Exactly solvable pieces for the SU(3) Heisenberg model on the bilayer star lattice, J = (1, 1, 1)

SU(3) spins, each with three colours, sit on the infinite bilayer star lattice. Its 2D cell has twelve sites (A1 to A12), and A5(0,−1) is A5 shifted by (0,−1) cells. Each cell's 24 bonds form three symmetry classes:
class 1, J₁ = 1: A1–A3, A1–A12, A2–A7, A2–A9, A3–A12, A4–A5, A4–A8, A5–A8, A6–A10, A6–A11, A7–A9, A10–A11 (in a layer, making triangles)
class 2, J₂ = 1: A1–A5(0,−1), A2–A6(0,−1), A3–A4, A7–A11(−1,0), A8–A12(1,0), A9–A10 (in a layer, making dimers)
class 3, J₃ = 1: A1–A2, A3–A9, A4–A10, A5–A6, A7–A12, A8–A11 (rungs, making dimers)
H = Σ J Pᵢⱼ counts each bond once, and Pᵢⱼ swaps two sites' colours. Bound the ground-state energy per site, e.

Let pₖ be the mean of ⟨P⟩ over class k. The classes have 1, 1/2 and 1/2 bonds per site, so e = p₁ + (1/2)p₂ + (1/2)p₃. An operator inequality on a small piece, averaged over its symmetry copies, constrains p₁, p₂ and p₃ in any state. Minimizing e under such constraints gives a lower bound. A piece's sites are numbered as listed. The sum C of all swaps within a set equals Σ (column − row) over the boxes of its Young diagram, which has at most three rows, and subsets' diagrams combine by the Littlewood–Richardson rule. Diagrams are given by row lengths, in the order of the C terms.

Single bonds allow −1 ≤ p₁, p₂, p₃ ≤ 1, so e ≥ −2, with the optimum p = (−1, −1, −1).

Stars.
(a) On the four-arm star {A1, A2, A3, A12, A5(0,−1)}, P₁₂+P₁₃+P₁₄+P₁₅ = C(1…5) − C(2…5) has minimum −2, at [2,2,1] [2,2] (C = −2, 0) and [3,1,1] [3,1] (C = 0, 2), and next −1, at [4,1] [4] (C = 5, 6). Its bonds 1–3, 1–4 (class 1), 1–5 (class 2) and 1–2 (class 3) give 2p₁ + p₂ + p₃ ≥ −2, which the last optimum's −4 violates.
By (a), e = (1/2)(2p₁ + p₂ + p₃) ≥ −1, now at p = (0, −1, −1).

Simplices gain nothing, as p = (0, −1, −1) still satisfies the one inequality kept for these pieces: 3p₁ ≥ −3, from equal weights on the triangle {A1, A3, A12}.

Complete multipartite pieces.
(b) On the square {A1, A7, A2, A12} (opposite corners first), P₁₃+P₁₄+P₂₃+P₂₄ = C(1…4) − C(3,4) − C(1,2) has minimum −2, at [2,1,1] [2] [1,1] (C = −2, 1, −1) and [2,2] [2] [2] (C = 0, 1, 1), up to swapping like groups of sites, and next 0, for example at [2,1,1] [1,1] [1,1] (C = −2, −1, −1). Its bonds 1–4, 2–3 (class 1) and 1–3, 2–4 (class 3) give 2p₁ + 2p₃ ≥ −2, which the last optimum's −2 just meets.
They gain nothing, as p = (−1/2, −1, 0) has the same energy and satisfies the earlier ones and both inequalities kept for these pieces. The other is 2p₂ + 2p₃ ≥ −2, from equal weights on the square {A1, A6(0,−1), A2, A5(0,−1)} (opposite corners first).

Pieces with weighted inner bonds gain nothing, as p = (−1/2, −1, 0) still satisfies all 5 inequalities kept for these pieces, which aren't listed here.

Trial states give upper bounds.
A group of n sites, antisymmetrized in n colours, has P = −1 inside. Between groups of n and m sites with s colours in common, ⟨P⟩ = s/(nm).
Colour {A1, A5(0,−1)} with 1,2, {A2, A7} with 1,3, {A3, A12} with 2,3, {A4, A8} with 1,3, {A6, A11} with 2,3 and {A9, A10} with 1,2, and repeat in every cell. Then p₁ = (4 × (−1) + 8 × 1/4)/12 = −1/6, p₂ = (2 × (−1) + 4 × 1/4)/6 = −1/6 and p₃ = 1/4, so e ≤ −1/8 = −0.125.
Colour {A1, A12} with 1,2, {A2, A7} with 1,3, {A3, A9} with 2,3, {A4, A5, A8} with 1,2,3 and {A6, A10, A11} with 1,2,3, and repeat in every cell. Then p₁ = (8 × (−1) + 4 × 1/4)/12 = −7/12, p₂ = 1/3 and p₃ = (−1 + 2 × 1/4 + 3 × 1/3)/6 = 1/12, so e ≤ −3/8 = −0.375.
Random colours have e = 2/3, and the second state gains 25/24 on that.

Each row keeps the pieces above it, except in the last column. Gaps run from the exact fractions above to the −3/8 of the second state, relative to that gain.
pieces added | inequalities kept for these pieces (the strongest for each left side) | e ≥ | gap | e ≥ from these and single bonds
single bonds | 6 | −2.0000 | 156% | −2.0000
stars | 8 | −1.0000 | 60% | −1.0000
simplices | 1 | −1.0000 | 60% | −2.0000
complete multipartite pieces | 2 | −1.0000 | 60% | −1.5000
pieces with weighted inner bonds | 5 | −1.0000 | 60% | −2.0000
The last column also rests on:
  for complete multipartite pieces, e = (1/2)p₁ + (1/2)p₂ + (1/4)(2p₁ + 2p₃) ≥ −1/2 − 1/2 − 1/2 = −3/2
Of the inequalities kept in all rows together, twelve aren't printed above, as no bound in the table needs them.

So −1.0000 ≤ e ≤ −0.3750. With e ≤ −3/8, single bonds and the lettered inequalities force p₁ ≤ 0.625.

Varying J₂ alone needs no new inequality. The bound is then a broken line:
J₂ | optimal p | e ≥
0 to 1 | (−1, 0, 0) | −1
1 to 2 | (−1/2, −1, 0) | −1/2 − (1/2)J₂